Do 5pσ and 5dπ cross in SiH¹⁴⁺?

An electron in ℝ³ has H = −½Δ − 14/r_A − 1/r_B in atomic units, with A and B fixed R apart. In ξ = (r_A+r_B)/R and η = (r_B−r_A)/R, the level 5pσ has axial angular momentum m = 0, 3 nodes in ξ and one node in η, and 5dπ has m = 1, 2 nodes in ξ and one node in η (the names are those of the united atom). Are their energies E(R) ever equal?

Bounds are rounded outwards (lower ones down, upper ones up). The column "apart by at least" and the percentage come from the printed bounds.

5pσ starts from charge 15's 5p as −9/2 − (84/25)R². 4sσ and 5pσ never cross, so at large R they end at −49/8 (n = 4 on A) and −98/25 (n = 5 on A), 5pσ with parabolic numbers n₁ = 3, n₂ = 1. There it is about −98/25 − 1/R + 15/(14R²).
5dπ starts from charge 15's 5d as −9/2 − (6/25)R². 4pπ and 5dπ never cross, so at large R they end at −49/8 (n = 4 on A) and −98/25 (n = 5 on A), 5dπ with parabolic numbers n₁ = 2, n₂ = 1. There it is about −98/25 − 1/R + 15/(28R²).
These series put 5pσ lower at small R and 5dπ lower at large R.

With E = −2p²/R², 2r_Ar_B(H−E) is the sum of X = −∂(ξ²−1)∂ + m²/(ξ²−1) + p²(ξ²−1) − 15Rξ on ξ > 1 and Y = −∂(1−η²)∂ + m²/(1−η²) + p²(1−η²) − 13Rη on |η| < 1. 5pσ pairs X's fourth eigenvalue α with Y's second β, and 5dπ the third with the second. As α + β grows with p and vanishes at the level, a level is above a trial energy exactly when its α + β > 0 there. On Laguerre and Legendre series, X and Y are diagonal plus a sum of squares. Dropping the squares beyond a cut gives exact floors under α and β, and zeroing the coefficients beyond it gives ceilings.
At R = 0.3 and p = 0.4507, 5pσ has α ≤ −2.734 and β ≤ 2.722, so α + β ≤ −0.012; 5dπ has α ≥ −6.23 and β ≥ 6.24, so α + β ≥ 0.01. So 5pσ < −2(0.4507/0.3)² < 5dπ.
At R = 0.4 and p = 0.5995, 5pσ has α ≥ −2.857 and β ≥ 2.878, so α + β ≥ 0.021; 5dπ has α ≤ −6.41 and β ≤ 6.39, so α + β ≤ −0.02. So 5dπ < −2(0.5995/0.4)² < 5pσ.
Hence they cross between 0.3 and 0.4. At 0.4, cuts at N Laguerre and L Legendre terms give:
N | L | 5dπ | 5pσ | apart by at least | time
5 | 3 | [−5.65, −4.47] | [−6.89, −4.39] | overlap | 20 ms
6 | 3 | [−5.14, −4.47] | [−6.12, −4.39] | overlap | 20 ms
7 | 5 | [−4.60, −4.50] | [−5.34, −4.48] | overlap | 20 ms
8 | 5 | [−4.51, −4.50] | [−4.90, −4.48] | overlap | 20 ms
10 | 5 | [−4.5028, −4.5023] | [−4.4867, −4.4842] | 0.0156 | 20 ms
10 | 7 | [−4.5024, −4.5023] | [−4.4844, −4.4843] | 0.0179 | 20 ms

Bisecting [0.3, 0.4], with cuts that enclose each level to 1/30 of their difference before rounding:
R | 5pσ | 5dπ | lower | N, L (each the larger of the two levels')
0.35 | [−4.5028, −4.5026] | [−4.5058, −4.5057] | 5dπ | 11, 6
0.32 | [−4.5136, −4.5135] | [−4.5072, −4.5069] | 5pσ | 11, 6
0.34 | [−4.506341, −4.506340] | [−4.506259, −4.506256] | 5pσ | 11, 7
0.345 | [−4.5046, −4.5045] | [−4.5061, −4.5060] | 5dπ | 11, 6
0.342 | [−4.50563, −4.50561] | [−4.50618, −4.50616] | 5dπ | 11, 6
0.341 | [−4.50598, −4.50597] | [−4.50622, −4.50621] | 5dπ | 11, 7
A crossing lies in [0.34, 0.341], a range of 0.29%. The product RE falls as R grows, by the virial theorem, so the energy there is between 0.341×(−4.506)/0.34 ≥ −4.520 and 0.34×(−4.5063)/0.341 ≤ −4.493, using long cuts for 5pσ's floor at 0.341 and its ceiling at 0.34.

There, uncertified, 5pσ has kinetic energy 4.38, ⟨ξ⟩ = 4.12 and ⟨η⟩ = −0.05 in its eigenfunctions of X and Y, and 5dπ has 4.49, 5.23 and −0.03, so the slopes differ by 0.11/0.340 ≈ 0.32.

Since RE falls, on a stretch [x, y] the difference 5pσ − 5dπ is at least (y × 5pσ's floor at y − x × 5dπ's ceiling at x)/y:
on [0.7907, 0.8], (0.7907×4.438 − 0.8×4.374)/0.8 ≥ 0.0124;
on [0.7815, 0.7907], (0.7815×4.44 − 0.7907×4.376)/0.7907 ≥ 0.0123;
on [0.7724, 0.7815], (0.7724×4.441 − 0.7815×4.378)/0.7815 ≥ 0.0112;
on [0.7634, 0.7724], (0.7634×4.443 − 0.7724×4.38)/0.7724 ≥ 0.0112;
on [0.7546, 0.7634], (0.7546×4.445 − 0.7634×4.382)/0.7634 ≥ 0.0117;
on [0.7459, 0.7546], (0.7459×4.447 − 0.7546×4.384)/0.7546 ≥ 0.0117;
on [0.7373, 0.7459], (0.7373×4.448 − 0.7459×4.386)/0.7459 ≥ 0.0107;
on [0.4, 0.4007], (0.4×4.502 − 0.4007×4.485)/0.4007 ≥ 0.00913.
With 84 more such stretches, not shown, that excludes a crossing from 0.4 to 0.8.